A pentagon in the magnetic field B = 3

The vertices are (0, 0), (3, 0), (4, 1), (1, 2) and (0, 1). Bound the lowest eigenvalue λ₁ of the continuum (−i∇ − A)², with curl A = B and hard walls.

Bounds, including that on |A|, are rounded outwards (lower ones down, upper ones up). Percentages come from the printed bounds.

The flux is 3×5.5/2π = 2.63 quanta. Take A = B(−0.7y + 0.6, 0.3x − 0.4).

corner | A/B | squared
(0, 0) | (0.6, −0.4) | 0.52
(3, 0) | (0.6, 0.5) | 0.61
(4, 1) | (−0.1, 0.8) | 0.65
(1, 2) | (−0.8, −0.1) | 0.65
(0, 1) | (−0.1, −0.4) | 0.17

So |A| ≤ 0.807B, and by the triangle inequality no √λₙ moves faster than 0.807 per unit of B. If the bound so carried for level n exceeds Ritz value n − 1, Lehmann–Goerisch restores tight lower bounds below n. Each step thus spends at least one level. At B = 0, where Lehmann–Goerisch starts the chain from Liu's bound on a higher level, 4.3884 ≤ λ₁ ≤ 4.3885. Each row carries one bound to the next field, checks it against the Ritz value below it, and encloses λ₁ there.

at the old B | new B | carried bound | Ritz | λ₁
λ₁₆ ≥ 47.70 | 0.28 | (√47.70 − 0.22596)² ≥ 44.62 | λ₁₅ ≤ 44.09 | 4.394 to 4.395
λ₁₅ ≥ 43.75 | 0.38 | (√43.75 − 0.0807)² ≥ 42.68 | λ₁₄ ≤ 42.11 | 4.398 to 4.399
λ₁₄ ≥ 41.76 | 0.46 | (√41.76 − 0.06456)² ≥ 40.92 | λ₁₃ ≤ 40.56 | 4.403 to 4.404
λ₁₃ ≥ 40.31 | 0.84 | (√40.31 − 0.30666)² ≥ 36.51 | λ₁₂ ≤ 36.27 | 4.439 to 4.440
λ₁₂ ≥ 36.01 | 1.08 | (√36.01 − 0.19368)² ≥ 33.72 | λ₁₁ ≤ 33.50 | 4.472 to 4.473
λ₁₁ ≥ 33.21 | 1.24 | (√33.21 − 0.12912)² ≥ 31.73 | λ₁₀ ≤ 31.48 | 4.498 to 4.499
λ₁₀ ≥ 31.34 | 1.52 | (√31.34 − 0.22596)² ≥ 28.86 | λ₉ ≤ 28.58 | 4.553 to 4.554
λ₉ ≥ 28.47 | 1.82 | (√28.47 − 0.2421)² ≥ 25.94 | λ₈ ≤ 25.84 | 4.624 to 4.625
λ₈ ≥ 25.65 | 2.14 | (√25.65 − 0.25824)² ≥ 23.10 | λ₇ ≤ 22.92 | 4.714 to 4.715
λ₇ ≥ 22.83 | 2.46 | (√22.83 − 0.25824)² ≥ 20.42 | λ₆ ≤ 20.30 | 4.817 to 4.818
λ₆ ≥ 20.24 | 2.92 | (√20.24 − 0.37122)² ≥ 17.03 | λ₅ ≤ 16.90 | 4.989 to 4.990
λ₅ ≥ 16.86 | 3 | (√16.86 − 0.06456)² ≥ 16.33 | λ₄ ≤ 15.02 | 5.02162 to 5.02169

After 12 steps with 516 quintic functions (1.5 s), 5.02162 ≤ λ₁ ≤ 5.02169, a width of 0.011% of the magnetic shift, which is about 5.02169 − 4.3884 = 0.63329. Also 7.564 ≤ λ₂ ≤ 7.566 and 10.99 ≤ λ₃ ≤ 11.01. The Landau bound λ₁ ≥ B reaches 60% of λ₁, and the diamagnetic bound, which is the field-free 4.3884, reaches 87%. Uncertified, the field-free state has the position covariance C ≈ [0.301, −0.015; −0.015, 0.101], so its shift B² det C/tr C ≈ 0.676 in the best linear gauge is 1.07 times the true one.